A two-dimensional donor with mass ratio 2, odd in x: a lower bound from the local energy, built term by term

An electron moves in the xz plane at distance r from a charge 1 fixed at the origin, and at distance ρ from the z axis. Its mass is 2 along z and 1 across, so throughout, the z terms of ∇² and of products of gradients are divided by 2. E is the lowest level that is odd in x. In the crystal's effective atomic units
  H = −∇²/2 + V, with V = −1/r.
A large variational calculation gives E ≈ −0.260502 (computed), and the continuum for this symmetry starts at 0. The task is to prove a lower bound without a basis set.

The configurations are 0 ≤ ρ ≤ r. The lowest state is unique and has no nodes beyond those that its symmetry forces, so it is χ times a function of r and ρ², where χ = x. As ∇²χ = 0, ∇²(χf) = χΔf, where Δf = ∇²f + 2∇χ·∇f/χ. Then, off the axis,
  |∇r|² = 1/2 + ρ²/(2r²), |∇ρ|² = 1, ∇r·∇ρ = ρ/r, Δr = 3/r − ρ²/(2r³), Δρ = 2/ρ.

The local energy of φ = χ exp(−S) is
  W = Hφ/φ = V + ΔS/2 − |∇S|²/2.
For any state ψ of this form, integration by parts gives ⟨ψ|H − W|ψ⟩ = ∫|∇ψ − ψ∇φ/φ|²/2 ≥ 0, so E ≥ inf W (Barta's inequality). Here S must be finite inside the region. It may have cusps, but no kink across a line, which would add a delta function to W. W is concave in the coefficients of S, so optimizing them is a convex problem with one constraint for each configuration, and only a few constraints are active. Adding a multiple of f to S changes W at the rate Δf/2 − ∇S·∇f. It can raise the best bound by at most its coefficient times the sum of these rates, weighted by the active constraints' Lagrange multipliers. Limits are for ε → 0⁺. Where W diverges, the constraint is that its leading coefficient is not negative, and the rates are those of that coefficient. The rates use the printed coefficients. Multipliers and optimized values are only computed. The multipliers add up to 1, apart from those where W diverges, and negligible ones are left out. “Proved” means that W ≥ the bound, with its denominators cleared, was verified rigorously for all configurations by Bernstein subdivision. Proved bounds are rounded down, and the gaps and their percentages come from the bounds and E as printed.

Start with S = αr, for which
  W = (3α − 2)/(2r) − αρ²/(4r³) − α²/4 − α²ρ²/(4r²).
With α = 0.8, E ≥ −0.32 is proved, which leaves a gap of 0.059 to the computed E.
At the optimum, the active constraints are:
  (1) r = 2, ρ = 2 (perpendicular to the axis): W = −α²/2 + 5α/8 − 1/2, multiplier 1
  (2) r = ε, ρ = ε (at the origin, perpendicular to the axis): εW → 5α/4 − 1, multiplier 0.14
Constraint (1) lies on r = ρ, where
  W = (5α − 4)/(4ρ) − α²/2.

Each new term comes from a scan of simple ones, with constants sized from the variational wave function. Every candidate in turn is added, with all the coefficients roughly optimized, and one is picked by how much of the gap it closes, with a penalty for a long Δf. The other candidates shown are sampled afterwards, favouring those that gain, but leaving out any that beat it or nearly tie. Pairs of the candidates shown are tried too, though some may be skipped. A pair is kept only if it looks clearly better than those tried that include the term picked and have no tiny coefficient. The search also tries dropping a term that it added earlier, or changing any constant in it. These tries are reported only when they are adopted.

Round 1. About 50 candidates are tried for a term βf, including these:
  f = ρ⁶/r⁵, Δf = 42ρ⁴/r⁵ − 60ρ⁶/r⁷ + 35ρ⁸/(2r⁹).
  f = ρ²/r, Δf = 6/r − 6ρ²/r³ + 3ρ⁴/(2r⁵).
  f = ρ²/(1 + r), Δf = 6/(1 + r) − 7ρ²/(r(1 + r)²) + ρ⁴/(2r³(1 + r)²) + ρ⁴/(r²(1 + r)³) + ρ²/(1 + r)³.
  f = ρ⁴/r³, Δf = 20ρ²/r³ − 27ρ⁴/r⁵ + 15ρ⁶/(2r⁷).
  f = ρ⁴/(1 + r)⁴, Δf = 20ρ²/(1 + r)⁴ − 44ρ⁴/(r(1 + r)⁵) + 2ρ⁶/(r³(1 + r)⁵) + 10ρ⁶/(r²(1 + r)⁶) + 10ρ⁴/(1 + r)⁶.
  f = ln(3 + r), Δf = 3/(r(3 + r)) − ρ²/(2r³(3 + r)) − 1/(2(3 + r)²) − ρ²/(2r²(3 + r)²).
  f = rρ²/(3 + r²), Δf = 6r/(3 + r²) + 7ρ²/(r(3 + r²)) − ρ⁴/(2r³(3 + r²)) − 17rρ²/(3 + r²)² − 2ρ⁴/(r(3 + r²)²) + 4r³ρ²/(3 + r²)³ + 4rρ⁴/(3 + r²)³.
The rates are left out, because not all their weighted sums are reliable.
With all the coefficients optimized again:
  f | best β | bound
  ρ⁶/r⁵ | −0.025 | −0.302
  ρ²/r | −0.095 | −0.290
  ρ²/(1 + r) | −0.26 | −0.285
  ρ⁴/r³ | −0.047 | −0.295
  ρ⁴/(1 + r)⁴ | no gain (meaning under about 1% of what is left to gain)
  ln(3 + r) | no gain
  rρ²/(3 + r²) | no gain
Keep ρ²/(1 + r), so that S = αr + βρ²/(1 + r).
With β = −0.26 and α = 1.01, E ≥ −0.286 is proved, which leaves a gap of 0.025.
At the optimum, the active constraints are:
  (1) r = 1.5, ρ = 1.5 (perpendicular to the axis): W = −0.5α² − 0.84αβ − 0.3528β² + 5α/6 + 0.564β − 2/3, multiplier 0.835
  (2) r = 4.5, ρ = 0 (along the axis): W = −α²/4 + α/3 + 6β/11 − 2/9, multiplier 0.16
  (3) r = 1/ε, ρ = 1/ε (far away, perpendicular to the axis): W → −α²/2 − αβ − β²/2, multiplier 0.005
Constraint (2) lies on ρ = 0, where
  W = (3α − 2)/(2r) − α²/4 + 3β/(1 + r).

Round 2. About 50 candidates are tried for a term γf, including these:
  f = ρ²/r.
  f = ρ⁴/(r³(1 + r)), Δf = 20ρ²/(r³(1 + r)) − 27ρ⁴/(r⁵(1 + r)) + 15ρ⁶/(2r⁷(1 + r)) − 8ρ⁴/(r⁴(1 + r)²) + 7ρ⁶/(2r⁶(1 + r)²) + ρ⁴/(r³(1 + r)³) + ρ⁶/(r⁵(1 + r)³).
  f = ρ², Δf = 6. It makes ε²W → −2γ² at r = 1/ε, ρ = 1/ε, so γ = 0.
  f = ρ⁶/r⁵.
  f = ln(1 + r), Δf = 3/(r(1 + r)) − ρ²/(2r³(1 + r)) − 1/(2(1 + r)²) − ρ²/(2r²(1 + r)²).
  f = ln(10 + r²), Δf = 7/(10 + r²) − 2r²/(10 + r²)² − 2ρ²/(10 + r²)².
With all the coefficients optimized again:
  f | rates at (1), (2), (3) | weighted sum | best γ | bound
  ρ²/r | −0.29, 0.67, −0.75 | −0.14 | −0.10 | −0.2740
  ρ⁴/(r³(1 + r)) | −0.32, 0, 0 | −0.27 | −0.066 | −0.2679
  ρ⁶/r⁵ | −0.96, 0, −0.75 | −0.81 | −0.015 | −0.2735
  ln(1 + r) | −0.063, −0.039, 0 | −0.059 | −0.034 | −0.2835
  ln(10 + r²) | 0.062, −0.057, 0 | 0.043 | 0.17 | −0.2794
Keep ρ⁴/(r³(1 + r)), so that S = αr + βρ²/(1 + r) + γρ⁴/(r³(1 + r)).
With γ = −0.066, β = −0.242 and α = 0.974, E ≥ −0.268 is proved, which leaves a gap of 0.0075.
At the optimum, the active constraints are:
  (1) r = 1.84, ρ = 1.84 (perpendicular to the axis): multiplier 0.453
  (2) r = 1.49, ρ = 1.2 (at 54° to the axis): multiplier 0.44
  (3) r = 1/ε, ρ = 1/ε (far away, perpendicular to the axis): W → −α²/2 − αβ − β²/2, multiplier 0.1
  (4) r = 4, ρ = 0 (along the axis): W = −α²/4 + 3α/8 + 3β/5 − 1/4, multiplier 0.007

Round 3. About 50 candidates are tried for a term δf, including these:
  f = ρ²/(20 + ρ²), Δf = 6/(20 + ρ²) − 14ρ²/(20 + ρ²)² + 8ρ⁴/(20 + ρ²)³.
  f = ρ⁴/(r³(3 + r)), Δf = 20ρ²/(r³(3 + r)) − 27ρ⁴/(r⁵(3 + r)) + 15ρ⁶/(2r⁷(3 + r)) − 8ρ⁴/(r⁴(3 + r)²) + 7ρ⁶/(2r⁶(3 + r)²) + ρ⁴/(r³(3 + r)³) + ρ⁶/(r⁵(3 + r)³).
  f = ρ²/(r(1 + r)), Δf = 6/(r(1 + r)) − 6ρ²/(r³(1 + r)) + 3ρ⁴/(2r⁵(1 + r)) − 6ρ²/(r²(1 + r)²) + 3ρ⁴/(2r⁴(1 + r)²) + ρ²/(r(1 + r)³) + ρ⁴/(r³(1 + r)³).
  f = ln(1 + r).
  f = ρ⁴/(r³(10 + r)), Δf = 20ρ²/(r³(10 + r)) − 27ρ⁴/(r⁵(10 + r)) + 15ρ⁶/(2r⁷(10 + r)) − 8ρ⁴/(r⁴(10 + r)²) + 7ρ⁶/(2r⁶(10 + r)²) + ρ⁴/(r³(10 + r)³) + ρ⁶/(r⁵(10 + r)³).
  f = ρ⁴/(30 + r²), Δf = 20ρ²/(30 + r²) − 23ρ⁴/(30 + r²)² + 4r²ρ⁴/(30 + r²)³ + 4ρ⁶/(30 + r²)³. It makes ε²W → −2δ² at r = 1/ε, ρ = 1/ε, so δ = 0.
With all the coefficients optimized again:
  f | rates at (1), (2), (3), (4) | weighted sum | best δ | bound
  ρ²/(20 + ρ²) | −0.013, 0.059, 0, 0.15 | 0.021 | 0.33 | −0.2658
  ρ⁴/(r³(3 + r)) | −0.148, 0.155, 0, 0 | 0.0012 | no gain
  ρ²/(r(1 + r)) | −0.15, 0.057, 0, 0.15 | −0.042 | −0.058 | −0.2665
  ln(1 + r) | −0.088, 0.033, 0, −0.032 | −0.026 | −0.012 | −0.2677
  ρ⁴/(r³(10 + r)) | −0.057, 0.068, 0, 0 | 0.0041 | 0.032 | −0.2678
Keep ρ²/(20 + ρ²), so that S = αr + βρ²/(1 + r) + γρ⁴/(r³(1 + r)) + δρ²/(20 + ρ²).
With δ = 0.3, γ = −0.05, β = −0.292 and α = 0.968, E ≥ −0.266 is proved, which leaves a gap of 0.0055.
At the optimum, the active constraints are:
  (1) r = 2.53, ρ = 2.53 (perpendicular to the axis): multiplier 0.5
  (2) r = 1.17, ρ = 0.99 (at 58° to the axis): multiplier 0.32
  (3) r = 4.3, ρ = 2.6 (at 37° to the axis): multiplier 0.14
  (4) r = 1.1, ρ = 1.1 (perpendicular to the axis): multiplier 0.04

Round 4. About 45 candidates are tried for a term ηf, including these:
  f = r²ρ²/(10 + r²), Δf = 6r²/(10 + r²) + 15ρ²/(10 + r²) − 19r²ρ²/(10 + r²)² − 4ρ⁴/(10 + r²)² + 4r⁴ρ²/(10 + r²)³ + 4r²ρ⁴/(10 + r²)³. It makes ε²W → −2η² at r = 1/ε, ρ = 1/ε, so η = 0.
  f = ρ²/(3 + r), Δf = 6/(3 + r) − 7ρ²/(r(3 + r)²) + ρ⁴/(2r³(3 + r)²) + ρ⁴/(r²(3 + r)³) + ρ²/(3 + r)³.
  f = ln(1 + r).
  f = ρ²/(10 + r), Δf = 6/(10 + r) − 7ρ²/(r(10 + r)²) + ρ⁴/(2r³(10 + r)²) + ρ⁴/(r²(10 + r)³) + ρ²/(10 + r)³.
  f = r/(20 + ρ²), Δf = 3/(r(20 + ρ²)) − ρ²/(2r³(20 + ρ²)) − 6r/(20 + ρ²)² − 4ρ²/(r(20 + ρ²)²) + 8rρ²/(20 + ρ²)³. It makes ε²W → −η²/41472 at r = 1/ε + 2, ρ = 2, so η = 0.
  f = ρ⁴/(r³(3 + r)).
  f = ρ²/(r(10 + r)), Δf = 6/(r(10 + r)) − 6ρ²/(r³(10 + r)) + 3ρ⁴/(2r⁵(10 + r)) − 6ρ²/(r²(10 + r)²) + 3ρ⁴/(2r⁴(10 + r)²) + ρ²/(r(10 + r)³) + ρ⁴/(r³(10 + r)³).
With all the coefficients optimized again:
  f | rates at (1), (2), (3), (4) | weighted sum | best η | bound
  ρ²/(3 + r) | −0.21, 0.32, 0.12, 0.18 | 0.021 | 0.039 | −0.2653
  ln(1 + r) | −0.11, 0.12, −0.056, 0.066 | −0.022 | −0.063 | −0.2648
  ρ²/(10 + r) | −0.078, 0.14, 0.066, 0.099 | 0.019 | 0.047 | −0.2652
  ρ⁴/(r³(3 + r)) | −0.113, 0.172, 0.0483, −0.198 | −0.0026 | −0.055 | −0.2657
  ρ²/(r(10 + r)) | −0.036, 0.036, 0.015, −0.018 | −0.0051 | −0.24 | −0.2652
Keep ln(1 + r), so that S = αr + βρ²/(1 + r) + γρ⁴/(r³(1 + r)) + δρ²/(20 + ρ²) + η ln(1 + r).
With η = −0.06, δ = 0.16, γ = −0.051, β = −0.271 and α = 0.989, E ≥ −0.265 is proved, which leaves a gap of 0.0045.
At the optimum, the active constraints are:
  (1) r = 3.2, ρ = 3.2 (perpendicular to the axis): multiplier 0.5
  (2) r = 1, ρ = 0.9 (at 64° to the axis): multiplier 0.34
  (3) r = 3.9, ρ = 1.8 (at 27° to the axis): multiplier 0.16

Round 5. About 45 candidates are tried for a term ζf, including these:
  f = r²/(10 + r²), Δf = 10(70 + 3r² − 4ρ²)/(10 + r²)³.
  f = ρ²/(30 + r²), Δf = 6/(30 + r²) − 15ρ²/(30 + r²)² + 4r²ρ²/(30 + r²)³ + 4ρ⁴/(30 + r²)³.
  f = ρ²/(3 + r²), Δf = 6/(3 + r²) − 15ρ²/(3 + r²)² + 4r²ρ²/(3 + r²)³ + 4ρ⁴/(3 + r²)³.
  f = r²/(3 + r²), Δf = 3(21 + 3r² − 4ρ²)/(3 + r²)³.
  f = ρ⁶/r⁵.
  f = ρ⁴/(3 + r)⁴, Δf = 20ρ²/(3 + r)⁴ − 44ρ⁴/(r(3 + r)⁵) + 2ρ⁶/(r³(3 + r)⁵) + 10ρ⁶/(r²(3 + r)⁶) + 10ρ⁴/(3 + r)⁶.
With all the coefficients optimized again:
  f | rates at (1), (2), (3) | weighted sum | best ζ | bound
  r²/(10 + r²) | −0.0794, 0.147, −0.0332 | 0.0050 | no gain
  ρ²/(30 + r²) | −0.054, 0.053, 0.040 | −0.0026 | −0.069 | −0.2646
  ρ²/(3 + r²) | −0.11, 0.19, 0.095 | 0.025 | 0.023 | −0.2644
  r²/(3 + r²) | −0.074, 0.23, −0.024 | 0.037 | 0.044 | −0.2636
  ρ⁶/r⁵ | −0.817, 1.11, 0.164 | −0.0049 | no gain
  ρ⁴/(3 + r)⁴ | −0.019, 0.014, 0.0096 | −0.0032 | −0.18 | −0.2644
Keep r²/(3 + r²), so that S = αr + βρ²/(1 + r) + γρ⁴/(r³(1 + r)) + δρ²/(20 + ρ²) + η ln(1 + r) + ζr²/(3 + r²).
With ζ = 0.04, η = −0.12, δ = 0.15, γ = −0.05, β = −0.2689 and α = 0.9942, E ≥ −0.2638 is proved, which leaves a gap of 0.0033.
At the optimum, the active constraints are:
  (1) r = 2.54, ρ = 2.54 (perpendicular to the axis): multiplier 0.64
  (2) r = 2.75, ρ = 1.34 (at 29° to the axis): multiplier 0.21
  (3) r = 0.72, ρ = 0.63 (at 61° to the axis): multiplier 0.14
  (4) r = 1/ε, ρ = 1/ε (far away, perpendicular to the axis): W → −α²/2 − αβ − β²/2, multiplier 0.01

Round 6. About 40 candidates are tried for a term κf, including these:
  f = ρ⁶/r⁵.
  f = ln(20 + ρ²), Δf = 6/(20 + ρ²) − 4ρ²/(20 + ρ²)².
  f = ln(5 + r² − ρ²), Δf = (5 − r² + ρ²)/(5 + r² − ρ²)².
  f = ρ²/(2 + ρ²), Δf = −4(ρ² − 6)/(2 + ρ²)³.
With all the coefficients optimized again:
  f | rates at (1), (2), (3), (4) | weighted sum | best κ | bound
  ρ⁶/r⁵ | −0.84, 0.28, 2.1, −0.73 | −0.19 | −0.0021 | −0.2634
  ln(20 + ρ²) | −0.047, 0.092, 0.11, 0 | 0.0046 | 0.076 | −0.2634
  ln(5 + r² − ρ²) | 0.1, −0.20, 0.059, 0.1 | 0.031 | 0.039 | −0.2629
  ρ²/(2 + ρ²) | −0.106, 0.0390, 0.534, 0 | 0.015 | 0.0073 | −0.2636
Keep ln(5 + r² − ρ²), so that S = αr + βρ²/(1 + r) + γρ⁴/(r³(1 + r)) + δρ²/(20 + ρ²) + η ln(1 + r) + ζr²/(3 + r²) + κ ln(5 + r² − ρ²).
With κ = 0.04, ζ = 0.04, η = −0.105, δ = 0.15, γ = −0.052, β = −0.248 and α = 0.972, E ≥ −0.263 is proved, which leaves a gap of 0.0025.

In all, S = 0.972r − 0.248ρ²/(1 + r) − 0.052ρ⁴/(r³(1 + r)) + 0.15ρ²/(20 + ρ²) − 0.105 ln(1 + r) + 0.04r²/(3 + r²) + 0.04 ln(5 + r² − ρ²)
gives E ≥ −0.263. The gap is 4.2% of the first one, and 0.96% of the binding energy. Optimized, all the terms give −0.2629, and leaving out one that was added earlier would give:
  without ρ²/(1 + r): −0.2744
  without ρ⁴/(r³(1 + r)): −0.2724
  without ρ²/(20 + ρ²): −0.2667
  without ln(1 + r): −0.2648
  without r²/(3 + r²): −0.2638